A ground-state bootstrap for a spin-½ chain with XYY, ZZ and Z terms

Each site n ∈ ℤ has a spin ½, with Pauli matrices Xₙ, Yₙ, Zₙ, and

H = Σₙ [−XₙYₙ₊₁Yₙ₊₂ − 0.5 ZₙZₙ₊₁ + 0.5 Zₙ].

Without a trial state, bound ⟨Zₙ⟩ and the energy per site, e, in every translation-invariant ground state.

Bounds are rounded outwards (lower ones down, upper ones up). Widths and percentages come from the printed bounds.

A ground state is stationary and no local operator A can lower its energy, so ⟨[H, A]⟩ = 0 and ⟨A†[H, A]⟩ ≥ 0. Here

[H, Xₙ] = 2i(0.5Yₙ − 0.5Zₙ₋₁Yₙ − 0.5YₙZₙ₊₁ + Xₙ₋₂Yₙ₋₁Zₙ + Xₙ₋₁ZₙYₙ₊₁),
[H, Yₙ] = 2i(−0.5Xₙ + 0.5Zₙ₋₁Xₙ + 0.5XₙZₙ₊₁ − ZₙYₙ₊₁Yₙ₊₂),
[H, Zₙ] = 2i(−Xₙ₋₂Yₙ₋₁Xₙ − Xₙ₋₁XₙYₙ₊₁ + YₙYₙ₊₁Yₙ₊₂).

A semidefinite program over locally translation-invariant density matrices on four spins gives only ⟨Zₙ⟩ ≥ −1. Each line adds one equation, or the real part of one inequality, rescaled and with its strings translated to the origin. It was picked for its gain and brevity, from up to 12 violated ones tried at that step. Its value at the previous optimum and the program's new bound follow. Any last steps that gained almost nothing are left out.
- A = Y₁X₂X₃: ⟨X₁X₂X₃ − Y₁X₂Y₃ − Y₁Y₂X₃ − 2Z₁Z₂Z₃ − 2X₁Z₃X₄ − 2Y₁Z₃Y₄ + Y₁X₂Y₃Z₄ − Z₁X₂X₃X₄⟩ = 0 (was 2.00), and now ⟨Zₙ⟩ ≥ −0.879.

Starting afresh from ⟨Zₙ⟩ ≤ 1:
- A = Y₁X₂X₃: ⟨X₁X₂X₃ − Y₁X₂Y₃ − Y₁Y₂X₃ − 2Z₁Z₂Z₃ − 2X₁Z₃X₄ − 2Y₁Z₃Y₄ + Y₁X₂Y₃Z₄ − Z₁X₂X₃X₄⟩ = 0 (was −2.00), and now ⟨Zₙ⟩ ≤ 0.806.
- A = X₁X₂ − iY₁X₂ − 2Y₁Y₂: ⟨7Z₁ − 3Z₁Z₂ − 4Z₁Z₃ − 11X₁Y₂Y₃ − 4Y₁X₂Y₃ − 3Z₁Z₂Z₃⟩ ≤ −3 (was 0.27), and now ⟨Zₙ⟩ ≤ 0.770.
- A = X₁X₂ − 2iY₁X₂ − Y₁Y₂: ⟨2Z₁ − Z₁Z₂ − Z₁Z₃ − 4X₁Y₂Y₃ − Y₁X₂Y₃ − 2Z₁Z₂Z₃⟩ ≤ −2 (was −1.56), and now ⟨Zₙ⟩ ≤ 0.742.

Starting afresh from e ≤ 0.978:
- A = 2X₁ − iY₁ + 2iY₁Z₂: ⟨3Z₁ + 22Z₁Z₂ − 8Z₁Z₃ + 16X₁X₂X₃ + 34X₁Y₂Y₃ − 4Z₁Z₂Z₃⟩ ≥ 12 (was −42.52), and now e ≤ 0.260.
- A = 2X₁X₂ − iX₁Y₂ − 2iY₁X₂: ⟨7Z₁ − 3Z₁Z₂ − 4Z₁Z₃ + 4X₁X₂X₃ − 15X₁Y₂Y₃ − 6Z₁Z₂Z₃ − 4X₁Y₂Y₃Z₄⟩ ≤ −6 (was 8.02), and now e ≤ 0.010.
- A = Y₁X₂X₃: ⟨X₁X₂X₃ − Y₁X₂Y₃ − Y₁Y₂X₃ − 2Z₁Z₂Z₃ − 2X₁Z₃X₄ − 2Y₁Z₃Y₄ + Y₁X₂Y₃Z₄ − Z₁X₂X₃X₄⟩ = 0 (was −2.00), and now e ≤ −0.087.

The state may be averaged over complex conjugation and over the Pauli strings that commute with H, which settles many equations. With the remaining ones that fit the window (for single strings A within it), and the inequalities of all A on k adjacent spins, the bounds are as follows. Widths are those of e, relative to the estimate |e| ≈ 1.17337 from the trial state below.

spins | k | equations | ⟨Zₙ⟩ | e | width / |e| | time
3 | 1 | 0 | −1 to 1 | −1.619 to 0.126 | 149% | 0.07 s
4 | 2 | 1 | −0.879 to 0.740 | −1.191 to −0.181 | 86% | 0.08 s
5 | 3 | 8 | −0.858 to −0.340 | −1.189 to −0.938 | 21% | 0.3 s
6 | 4 | 29 | −0.858 to −0.785 | −1.189 to −1.162 | 2.3% | 6 s

A matrix-product state of bond dimension 32 has ⟨Zₙ⟩ = −0.8374 and proves e ≤ −1.17337. On six spins:

conditions | ⟨Zₙ⟩
equations only | −0.858 to 0.601
equations, k = 1 | −0.858 to 0.528
equations, k = 2 | −0.858 to 0.444
equations, k = 3 | −0.858 to −0.391
equations, k = 4 | −0.858 to −0.785
e ≤ −1.17337 only | −0.893 to −0.643
equations, k = 4, e ≤ −1.17337 | −0.841 to −0.785

The interval from commutators, of width 0.073, is 3.4 times narrower than the one from the trial energy, of width 0.250. On six spins positivity alone gives e ≥ −1.189, and commutators add nothing to these digits. Without a trial state, the best bounds are −0.858 ≤ ⟨Zₙ⟩ ≤ −0.785 and −1.189 ≤ e ≤ −1.162. They come from the first table's row for six spins. The programs' certificates are not printed.